Seven quantum particles joined as a network of 13 bonds: bounds from springs

Seven distinguishable particles of mass 1 move in the three-dimensional continuum at zero total momentum. They are bonded along 12, 14, 17, 23, 24, 25, 26, 27, 34, 37, 45, 56, 67, and H = Σpᵢ²/2mᵢ + Σ_bonds v(r), with ħ = 1. Bound the ground-state energy E for v = −1/r and v = r^(3/2).

Bounds are rounded outwards (lower ones down, upper ones up), and the constants in their formulas in the safe direction. Percentages come from the printed numbers.

If the kinetic energy is at least Σap², with each p conjugate to its bond, then E is at least the sum of the lowest levels e(a) of ap² + v. The naive split divides each particle's 1/2m equally among its bonds. Any springs kr²/2 on the bonds give a split that wastes nothing: if their ground state has ⟨r²⟩ = (3/2)D on a bond, then a = kD²/2 and p = Σₗ⟨rₗ·r⟩pₗ/⟨r²⟩ (optimized Hall–Post). In the tables D, a and e are rounded down in turn, and sums count each bond of a row. For k = 1 the normal modes' z = ω² solve (z − 3)²(z − 5)(z − 7)(z² − 8z + 13) = 0, and are 2.27, 3, 3, 5, 5.73, 7, so Σω = ΣD ≈ 12.25.
bonds | naive a | D | a
12, 23 | 1/6 + 1/12 = 1/4 | 0.909917 | 0.413974
14, 17, 34, 37 | 1/6 + 1/8 = 7/24 | 0.978999 | 0.479219
24, 27 | 1/12 + 1/8 = 5/24 | 0.841827 | 0.354336
25, 26 | 1/12 + 1/6 = 1/4 | 0.912940 | 0.416729
45, 67 | 1/8 + 1/6 = 7/24 | 0.988065 | 0.488136
56 | 1/6 + 1/6 = 1/3 | 1.024563 | 0.524864

For v = −1/r, scaling gives e(a) = −0.25/a. The best springs obey k ∝ 1/D^(3/2), solved by iteration (0.05 s) and rounded.
bond | naive e | e at k = 1 | tuned k | D | a | e
12 (×2) | −1.0000 | −0.6040 | 0.87 | 0.9955 | 0.4310 | −0.5801
14 (×4) | −0.8572 | −0.5217 | 0.74 | 1.1056 | 0.4522 | −0.5529
24 (×2) | −1.2000 | −0.7056 | 1 | 0.9054 | 0.4098 | −0.6101
25 (×2) | −1.0000 | −0.6000 | 0.83 | 1.0257 | 0.4366 | −0.5727
45 (×2) | −0.8572 | −0.5122 | 0.71 | 1.1363 | 0.4583 | −0.5455
56 | −0.7500 | −0.4764 | 0.64 | 1.2176 | 0.4744 | −0.5270
Summing over bonds gives E ≥ −12.2932 (naive), −7.4068 (k = 1) and −7.3554 (tuned k). Parabolas α + 0.159 kr²/2 that touch v lie above it, so envelope theory gives Σα + (3/2)Σω ≤ −9.7944 + 16.3675 × √0.159, and E ≤ −3.2678. A Gaussian with variances sD has ⟨H⟩ ≤ 4.0919/s − 10.107/√s, so E ≤ −6.2410 at s = 0.656. Write it as exp(−ρ²/4s). Any function of this hyperradius ρ sees at most −0.90932∇² − 41.064/ρ in 18 dimensions, the operator that reproduces those terms, so E ≤ −6.4166.
Thus −7.3554 ≤ E ≤ −6.4166. Relative to the best upper bound, the three splits fall short by 92%, 15% and 15%, and the envelope misses by 49%. Tuning the springs closes 5% of the gap left at k = 1.

For v = r^(3/2), scaling gives e(a) ≥ 2.70809 a^(3/7). The best springs obey k ∝ 1/D^(1/4), solved by iteration (0.06 s) and rounded.
bond | naive e | e at k = 1 | tuned k | D | a | e
12 (×2) | 1.494 | 1.855703 | 0.98 | 0.921214 | 0.415831 | 1.859266
14 (×4) | 1.597 | 1.975827 | 0.96 | 0.995482 | 0.475672 | 1.969546
24 (×2) | 1.382 | 1.736022 | 1 | 0.850062 | 0.361302 | 1.750567
25 (×2) | 1.494 | 1.860986 | 0.98 | 0.925252 | 0.419484 | 1.866249
45 (×2) | 1.597 | 1.991501 | 0.96 | 1.005011 | 0.484822 | 1.985695
56 | 1.691 | 2.054391 | 0.95 | 1.045463 | 0.519171 | 2.044811
Summing over bonds gives E ≥ 20.013 (naive), 24.846123 (k = 1) and 24.846549 (tuned k). Parabolas α + 1.48 kr²/2 that touch v lie above it, so envelope theory gives Σα + (3/2)Σω ≤ 3.696 + 18.097 × √1.48, and E ≤ 25.712. A Gaussian with variances sD has ⟨H⟩ ≤ 4.52425/s + 27.0179 s^(3/4), so E ≤ 24.867 at s = 0.425. Functions of its hyperradius see at most −1.00539∇² + 3.12376 ρ^(3/2) in 18 dimensions, so E ≤ 24.863.
Thus 24.846549 ≤ E ≤ 24.863. Relative to the best upper bound, the three splits fall short by 20%, 0.068% and 0.066%, and the envelope misses by 3.4%. Tuning the springs closes 3% of the gap left at k = 1.